A particle in a convex octagon

The vertices are A(0, 0), B(4, 0), C(8, 3), D(9, 4), E(9, 6), F(8, 8), G(6, 9) and H(0, 3). Bound the lowest eigenvalue λ of the continuum −∇² with hard walls.

Bounds are rounded outwards (lower ones down, upper ones up), and mean energies are rounded up. Gaps and errors come from the printed bounds.

Each side has a linear function d that vanishes on it, and a point's distance from it is d/|∇d|.

side | function | length | value at (5, 4) | length/distance
AB | d₁ = y | 4 | 4 | 1
BC | d₂ = 4y + 12 − 3x | 5 | 13 | 25/13
CD | d₃ = y + 5 − x | √2 | 4 | 1/2
DE | d₄ = 9 − x | 2 | 4 | 1/2
EF | d₅ = 24 − 2x − y | √5 | 10 | 1/2
FG | d₆ = 24 − x − 2y | √5 | 11 | 5/11
GH | d₇ = x + 3 − y | 6√2 | 4 | 3
HA | d₈ = x | 3 | 5 | 3/5

The area is S = 50.5, the perimeter P = 28.3716, and the last column adds up to Q = 8.4776. As d₃ + d₇ = 8, the inradius is R ≤ 8/(√2 + √2) ≤ 2.829. With j = 2.4048255… the first zero of J₀, the classical inequalities for convex regions give:

name | inequality | bound
Hersch | λ ≥ (π/2R)² | 0.3083
Makai | λ ≥ (πP/4S)² | 0.1946
Faber–Krahn | λ ≥ πj²/S | 0.3597
Pólya–Szegő | λ ≤ j²Q/2S | 0.4855
Pólya | λ ≤ (πP/2S)² | 0.7788

Next, |∇ψ|² = (1/2)(∂xψ − ∂yψ)² + (1/2)(∂xψ + ∂yψ)². The longest chords in these directions are 4×(1, −1) (between D and (5, 8)) and 8×(1, 1) (between F and A). On a chord t×v, the squared derivative along v costs at least π²/t², so λ ≥ π²(1/32 + 1/128) ≥ 0.3855.

Barta's bound is the infimum of −∇²φ/φ for a positive φ. With φ = d₁^0.4 d₂^0.6 d₃^0.4 d₅^0.3 d₆^0.7 d₇^0.8 d₈^0.3 that ratio is

0.24/d₁² + 6/d₂² + 0.48/d₃² + 1.05/d₅² + 1.05/d₆² + 0.32/d₇² + 0.21/d₈² − 1.92/(d₁d₂) − 0.32/(d₁d₃) + 0.24/(d₁d₅) + 1.12/(d₁d₆) + 0.64/(d₁d₇) − 3.36/(d₂d₃) − 0.72/(d₂d₅) + 4.2/(d₂d₆) + 6.72/(d₂d₇) + 1.08/(d₂d₈) − 0.24/(d₃d₅) + 0.56/(d₃d₆) + 1.28/(d₃d₇) + 0.24/(d₃d₈) − 1.68/(d₅d₆) + 0.48/(d₅d₇) + 0.36/(d₅d₈) − 1.12/(d₆d₇) + 0.42/(d₆d₈) − 0.48/(d₇d₈).

Exact Bernstein coefficients on 16 triangles show it to be at least 0.305. At (5.6, 4.4), where d = (4.4, 12.8, 3.8, 3.4, 8.4, 9.6, 4.2, 5.6), it is 0.3056. This bound is below Faber–Krahn's.

Crouzeix–Raviart elements prove λ₂ ≥ 0.772, so Temple's bound is mean − variance/(0.772 − mean). The trial states are d₁d₂d₃d₄d₅d₆d₇d₈ times a polynomial. The mean energy and variance below belong to the polynomial that is best for Temple, and Rayleigh's upper bound has its own.

degree | terms | mean | variance | Temple | Rayleigh | gap/Rayleigh | time
0 | 1 | 0.6888 | 0.310 | no bound | 0.6888 | – | 10 ms
1 | 3 | 0.5717 | 0.161 | no bound | 0.5576 | – | 10 ms
2 | 6 | 0.52543 | 0.12654 | 0.0122 | 0.5038 | 98% | 20 ms
4 | 15 | 0.50505 | 0.11349 | 0.0799 | 0.4694 | 83% | 20 ms
6 | 28 | 0.4989 | 0.09738 | 0.1423 | 0.4579 | 69% | 40 ms
8 | 45 | 0.4986 | 0.0768 | 0.2176 | 0.4535 | 52% | 70 ms

Lehmann–Goerisch with 1126 quintic finite-element functions gives 0.4499527 ≤ λ ≤ 0.4499534. Measured from the latter, Temple's error at degree 8 is about 66 times Rayleigh's. At C, with 171.9°, ψ grows as r^1.05, but these polynomials as r².